Covering a molecule with small reduced density matrices: 8 electrons in 6 orbitals of diazirine

Diazirine (CH₂N₂, SMILES C1N=N1, with its heavy atoms numbered from the left). Bond lengths in Å: C–N2 1.44; N2–N3 1.22. We keep 8 electrons in 6 localized RHF/cc-pVDZ orbitals, and freeze the other 14. Filled in the mean field: 1 = σ(C–N2), 2 = sp(N2), 3 = sp(N3), 4 = π(N2–N3). Empty: 5 = π*(N2–N3), 6 = σ*(C–N2).

H = Σ h_pq E_pq + ½ Σ (pq|rs)(E_pq E_rs − δ_qr E_ps), where E_pq = a_p†a_q + b_p†b_q, and a and b annihilate up and down electrons. Our bounds are for this finite model, defined by these rounded integrals, with h_pq = h_qp, (pq|rs) = (qp|rs) = (rs|pq) and all others zero. Repulsion integrals under 5 were replaced by their mean field. All energies are in millihartree.
h11 = −3945, h22 = −3917, h33 = −3556, h44 = −3776, h55 = −3575, h66 = −3042, h12 = −155, h13 = 136, h16 = 510, h23 = 14, h26 = 35, h36 = 9, h45 = −178
(11|11) = 698, (11|22) = 504, (11|33) = 306, (11|44) = 454, (11|55) = 460, (11|66) = 634, (22|22) = 778, (22|33) = 284, (22|44) = 468, (22|55) = 512, (22|66) = 500, (33|33) = 778, (33|44) = 468, (33|55) = 512, (33|66) = 305, (44|44) = 540, (44|55) = 548, (44|66) = 440, (55|55) = 587, (55|66) = 449, (66|66) = 629
(12|12) = 35, (14|14) = 20, (15|15) = 17, (16|16) = 166, (24|24) = 39, (25|25) = 60, (26|26) = 47, (34|34) = 39, (35|35) = 60, (45|45) = 171, (46|46) = 12, (56|56) = 15
(11|12) = 39, (11|13) = −26, (11|16) = −45, (11|26) = −53, (11|36) = 11, (11|45) = 98, (22|12) = 13, (22|13) = −12, (22|16) = −162, (22|26) = 29, (22|45) = 164, (33|12) = −12, (33|13) = 9, (33|16) = −16, (33|26) = 6, (33|36) = −24, (33|45) = −164, (44|13) = −14, (44|16) = −78, (44|23) = −5, (55|12) = 8, (55|13) = −10, (55|16) = −97, (55|23) = −5, (66|12) = 19, (66|13) = −21, (66|16) = −23, (66|26) = −38, (66|36) = 10, (66|45) = 89
(12|16) = −22, (12|26) = −35, (12|45) = 17, (13|16) = 7, (13|45) = −9, (14|15) = 17, (14|24) = 11, (14|25) = 15, (14|35) = −6, (14|46) = −11, (14|56) = −14, (15|24) = 12, (15|25) = 15, (15|46) = −12, (15|56) = −15, (16|26) = −10, (16|36) = −5, (16|45) = −68, (24|25) = 47, (24|46) = −7, (24|56) = −9, (25|35) = −12, (25|46) = −9, (25|56) = −11, (34|35) = −47, (36|45) = 12, (46|56) = 12

We want to raise a lower bound on the energy E of the lowest singlet by treating small clusters of orbitals exactly. Which clusters should they be, and how much does it matter that they agree where they overlap? The variational 2-RDM (two-electron reduced density matrix) lower bound, or bootstrap, is a semidefinite program. Its unknowns are the one- and two-body moments (expectation values), and it minimizes ⟨H⟩ under conditions that the true state meets. The moments that it finds, the minimizer, need not be those of any state. They can be taken real, and averaged over spin rotations and the changes of orbitals' signs that leave H unchanged. We start with the sum rules ⟨N⟩ = 8, ⟨E_pq N⟩ = 8⟨E_pq⟩ and ⟨S²⟩ = 0, and with ⟨O†O⟩ ≥ 0 for every O that removes two electrons (the P condition), adds two (Q) or moves one (G). At each step we try several further conditions, and keep the cheapest that gains at least three quarters as much as the best.

For orbital 1, say, α1 = a1†a1, β1 = b1†b1, α1′ = 1 − α1, n1 = E11, m1 = 2 − n1, S1 is its spin, and z1 and d1 project on zero and double occupation. A configuration lists the number of electrons in each orbital. The upper bound comes from a trial state, here the lowest singlet eigenvector, at −17990.486. Its main configurations, with their weights rounded down, are 222200 94.2%, 222020 3.8%, 022202 0.89%, 122111 0.39%, 220220 0.17%, 202220 0.15%. Numbers are computed in floating point unless they are called proved. Proved bounds are rounded outwards. Unproved energies and gains can be off by 1 in their last digit, as we round them so that they add up. Working uses the printed numbers, an expectation value given without working uses the unrounded moments, and a 0 may be a small number rounded.

Step 1. P, Q and G give −17993.178, which leaves a gap of 2.692. We show a few of the moments, rounded, in units of 10⁻⁵. We mostly pick ones that differ a lot from the trial state's, or that a test below depends on.
moment | meaning | trial state | minimizer
z1 | σ(C–N2) empty | 953 | 1042
z4 | π(N2–N3) empty | 3959 | 4098
m1n5 | holes in σ(C–N2) times electrons in π*(N2–N3) | 679 | 1583
m1n6 | holes in σ(C–N2) times electrons in σ*(C–N2) | 4289 | 4834
n5n6 | electrons in π*(N2–N3) times electrons in σ*(C–N2) | 701 | 1951
E41E65 | electrons from σ(C–N2) to π(N2–N3) and from π*(N2–N3) to σ*(C–N2) | 2978 | 4331
E51E64 | electrons from σ(C–N2) to π*(N2–N3) and from π(N2–N3) to σ*(C–N2) | −1073 | 2355
Against the trial state, the minimizer changes the terms of H that move no electrons by +3.81. Among the others, it saves most on moving two electrons from σ(C–N2) and π(N2–N3) to π*(N2–N3) and σ*(C–N2) (−1.89), then a pair from σ(C–N2) to σ*(C–N2) (−1.39), then a pair from sp(N2) to σ*(C–N2) (−1.06).
With K = n5 + n6 electrons excited, ⟨K(K − 1)⟩/⟨K⟩ would be 1 for double excitations alone. It is 1.04 in the trial state and 1.24 in the minimizer, whose excitations come in larger bunches.

Erdahl's T1 condition is ⟨O†O + OO†⟩ ≥ 0 for any sum O of products of three annihilators. The three-body terms cancel. T2 is like T1, but for products of a creator followed by two annihilators. The negative eigenvalues of the whole T1 matrix, over spin orbitals, add up to −2376 in those units, with most weight on products of the orbitals 146 (17%), 156 (16%), 456 (12%) and 166 (10%). Those of T2 add up to −21896, led by 5†16 (5%), 4†45 (4%), 4†16 (4%) and 6†16 (4%).

To find the numbered tests, we scan thousands of simple inequalities at the minimizer, and pick a few that it breaks, favouring short ones with a large estimated gain.

(1) This tests the amplitude for moving two electrons from σ(C–N2) and π*(N2–N3) to π(N2–N3) and σ*(C–N2) with the T2 operators u = b4†a4a6, v = b4†a1a5 and w = b5†a1a4, writing (u,v) for ⟨u†v + vu†⟩.
(u,u) = ⟨α4β4′α6 + α4′β4α6′⟩ = ⟨α4′ − α4′β4′ − α4′α6 + β4′α6⟩ = 4304 − 4098 − 289 + 374 = 291
(v,v) = ⟨α1β4′α5 + α1′β4α5′⟩ = ⟨α1′ − α1′β4′ − α1′α5 + β4′α5⟩ = 1288 − 393 − 352 + 4167 = 4710
(w,w) = ⟨α1α4β5′ + α1′α4′β5⟩ = ⟨1 − α1′ − α4′ − β5 + α1′α4′ + α1′β5 + α4′β5⟩ = 100000 − 1288 − 4304 − 4782 + 226 + 439 + 4167 = 94458
(u,v) = ⟨a4†a6†a5a1⟩ = 1334
(u,w) = ⟨a6†b5†b4a1⟩ = 4423
(v,w) = ⟨−a5†b5†b4a4⟩ = 19693
For O = 15u − 8v + w, (O,O) = 225(291) + 64(4710) + 94458 − 240(1334) + 30(4423) − 16(19693) = −41185, which is impossible. The trial state gives 8018.

(2) X = n6 − m1, the electrons in σ(C–N2) and σ*(C–N2) less 2, takes integer values, so X² ≥ X.
⟨X⟩ = ⟨n6 − m1⟩ = 2816 − 2576 = 240
⟨X²⟩ = ⟨m1 + n6 + 2 z1 + 2 d6 − 2 m1n6⟩ = 2576 + 2816 + 2(1042) + 2(1199) − 2(4834) = 206
⟨½X(X − 1)⟩ = ½(206) − ½(240) = −17, which is impossible. The trial state gives 88.

We can ask that a few orbitals have a positive reduced density matrix, with only the electron numbers and spins that the other orbitals can complete. Its higher moments are new unknowns, shared with any other condition on those orbitals.
A condition's cost is its number of Lagrange multipliers: one for an equation or inequality, and r(r + 1)/2 for each spin block with r rows, which makes 2034 for P, Q and G. Its least eigenvalue is that of its matrix at the current minimizer, in the moments' units, with a row for each distinct product of operators. Its gain is the rise in the bound when we add it and solve again. A density matrix has a row for each allowed state. Higher moments are chosen to make the least eigenvalue as large as possible, even where kept conditions share them.
We rank the small sets of orbitals by an estimate of their gain, and try the leading ones and a few others. Once we have kept two sets of four orbitals, we rank only sets of three, and try a set of four only if a test points to it or it was a runner-up in the last step.
condition | cost | least eigenvalue | gain
density matrix of {1,6} | 15 | −2.1 | 0.013
density matrix of {1,2,3} | 91 | −5.2 | 0.071
density matrix of {1,2,4} | 91 | −7.1 | 0.143
density matrix of {1,2,6} | 91 | −14 | 0.638
density matrix of {1,3,4} | 91 | −0.25 | 0.000
density matrix of {1,2,5,6} | 507 | −9.8 | 1.251
density matrix of {1,4,5,6} | 507 | −19 | 1.475
We keep the density matrix of {1,4,5,6}, and the gap falls to 1.217.

T2′ extends T2 by letting each of its two squares add its own single annihilators, on any of the same orbitals, to O. Braces limit O to some orbitals. Doublet or quartet limits O to that spin. An independent density matrix keeps its higher moments to itself, which matters only if it has two or more orbitals in common with another.
How much of that density matrix was needed? Each of these follows from it, and is tried in its place.
condition | cost | least eigenvalue | gain | part of its gain
T1 on {1,4,5,6} | 220 | −132 | 0.143 | 10%
quartet T2 on {1,4,5,6} | 300 | −232 | 0.890 | 60%
density matrices of {1,4,5}, {1,4,6}, {1,5,6} and {4,5,6} | 364 | −13 | 0.512 | 35%
independent density matrices of {1,4,5}, {1,4,6}, {1,5,6} and {4,5,6} | 364 | – | 0.387 | 26%
T2′ on {1,4,5,6} | 2928 | −469 | 1.122 | 76%
T1 on {1,4,5,6} plus T2′ on {1,4,5,6} | 3148 | – | 1.122 | 76%

Step 2. The unit is now 10⁻⁴.
moment | meaning | trial state | minimizer
z2 | sp(N2) empty | 22 | 27
m2n6 | holes in sp(N2) times electrons in σ*(C–N2) | 37 | 65
n5n6 | electrons in π*(N2–N3) times electrons in σ*(C–N2) | 70 | 112
S2·S5 | spin correlation of sp(N2) and π*(N2–N3) | −2 | −7
E51E64 | electrons from σ(C–N2) to π*(N2–N3) and from π(N2–N3) to σ*(C–N2) | −107 | −60

(3) This tests the amplitude for moving an electron from σ(C–N2) to sp(N2) with the T2 operators u = b2†a2a5, v = b3†a2a5 and w = b2†a1a5.
(u,u) = ⟨α2β2′α5 + α2′β2α5′⟩ = ⟨α2′ − α2′β2′ − α2′α5 + β2′α5⟩ = 34 − 27 − 28 + 23 = 2
(v,v) = ⟨α2β3′α5 + α2′β3α5′⟩ = ⟨α2′ − α2′β3′ − α2′α5 + β3′α5⟩ = 34 − 5 − 28 + 23 = 24
(w,w) = ⟨α1β2′α5 + α1′β2α5′⟩ = ⟨α1′ − α1′β2′ − α1′α5 + β2′α5⟩ = 124 − 5 − 18 + 23 = 124
(u,v) = ⟨b3†b2α2′ − b3†b2α5⟩ = 7 − 12 = −5
(u,w) = ⟨−a2†a1 + a2†a1β2′ + a2†a1α5⟩ = −23 + 3 + 1 = −19
(v,w) = ⟨−a1†b3†b2a2⟩ = −3
For O = 7u + 2v + w, (O,O) = 49(2) + 4(24) + 124 + 28(−5) + 14(−19) + 4(−3) = −100, which is impossible. The trial state gives 70.

condition | cost | least eigenvalue | gain if independent | gain
density matrix of {1,2,3} | 91 | −0.49 | – | 0.117
density matrix of {1,2,5} | 91 | −0.69 | 0.141 | 0.218
density matrix of {1,2,6} | 91 | −0.79 | 0.291 | 0.300
density matrix of {1,2,3,5} | 507 | −0.47 | 0.342 | 0.368
density matrix of {1,2,3,6} | 507 | −0.50 | 0.587 | 0.603
density matrix of {1,2,4,6} | 507 | −0.57 | 0.448 | 0.474
density matrix of {1,2,5,6} | 507 | −0.67 | 0.553 | 0.647
We keep the density matrix of {1,2,5,6}, and the gap falls to 0.570.

Step 3. The unit is now 10⁻⁵.
moment | meaning | trial state | minimizer
m3n6 | holes in sp(N3) times electrons in σ*(C–N2) | 30 | 120
S3·S6 | spin correlation of sp(N3) and σ*(C–N2) | −11 | −36
E61E36 | electrons from σ(C–N2) to σ*(C–N2) and from σ*(C–N2) to sp(N3) | −115 | −205
E61E54 | electrons from σ(C–N2) to σ*(C–N2) and from π(N2–N3) to π*(N2–N3) | 11305 | 11468
E63E54 | electrons from sp(N3) to σ*(C–N2) and from π(N2–N3) to π*(N2–N3) | −2279 | −3817

The negative eigenvalues of T1 add up to −180, led by 456 (27%), 455 (27%), 166 (14%) and 366 (6%). Those of T2 add up to −3553, led by 4†45 (6%), 5†45 (4%), 4†46 (4%) and 4†16 (3%).

(4) This tests the amplitude for moving an electron from sp(N2) to sp(N3) with the T2 operators u = b3†a3a6, v = b3†a1a6 and w = b3†a2a6.
(u,u) = ⟨α3β3′α6 + α3′β3α6′⟩ = ⟨α3′ − α3′β3′ − α3′α6 + β3′α6⟩ = 240 − 190 − 42 + 18 = 26
(v,v) = ⟨α1β3′α6 + α1′β3α6′⟩ = ⟨α1′ − α1′β3′ − α1′α6 + β3′α6⟩ = 1198 − 11 − 1164 + 18 = 41
(w,w) = ⟨α2β3′α6 + α2′β3α6′⟩ = ⟨α2′ − α2′β3′ − α2′α6 + β3′α6⟩ = 305 − 34 − 115 + 18 = 174
(u,v) = ⟨−a3†a1 + a3†a1β3′ + a3†a1α6⟩ = −5 + (−23) + 41 = 13
(u,w) = ⟨−a3†a2 + a3†a2β3′ + a3†a2α6⟩ = −127 + 71 + (−6) = −62
(v,w) = ⟨−a2†a1 + a2†a1β3′ + a2†a1α6⟩ = −177 + 11 + 202 = 36
For O = 2u − v + w, (O,O) = 4(26) + 41 + 174 − 4(13) + 4(−62) − 2(36) = −53, which is impossible. The trial state gives 15.7.

condition | cost | least eigenvalue | gain if independent | gain
density matrix of {1,2,3} | 91 | −0.37 | 0.003 | 0.004
density matrix of {2,3,6} | 91 | −1.2 | 0.006 | 0.013
density matrix of {3,4,6} | 91 | −2.9 | 0.002 | 0.004
density matrix of {1,2,3,6} | 507 | −1.7 | 0.135 | 0.174
The last addition has cut the gain of the density matrix of {1,2,3} from 0.117 to 0.004. We keep the density matrix of {1,2,3,6}, and the gap falls to 0.396.

In one more step we solve with 4 conditions, but the one that we would keep narrows the gap by only 2%. We stop without it.

These three additions cost 1521. Leaving out each addition in turn would lose 0.725, 0.218 and 0.174. For comparison, P, Q and G would leave 1.269 with the density matrices of all triples at a cost of 1820, or 1.323 with all of T1 at a cost of 2695, or 0.073 with all of T2′ at a cost of 30201.

For the conditions that we kept, the Lagrange multipliers write H as a constant plus terms with nonnegative expectation values (a sum-of-squares certificate, too long to print). Rounding them and the trial state, checking in exact arithmetic and rounding the result outwards proves −17990.883 ≤ E ≤ −17990.486.
Evaluating the certificate in the trial state shows where the remaining gap is, rounded so as to add up: 0.013 in P, 0.105 in Q, 0.125 in G, 0.084 in the density matrix of {1,4,5,6}, 0.036 in the density matrix of {1,2,5,6} and 0.033 in the density matrix of {1,2,3,6}.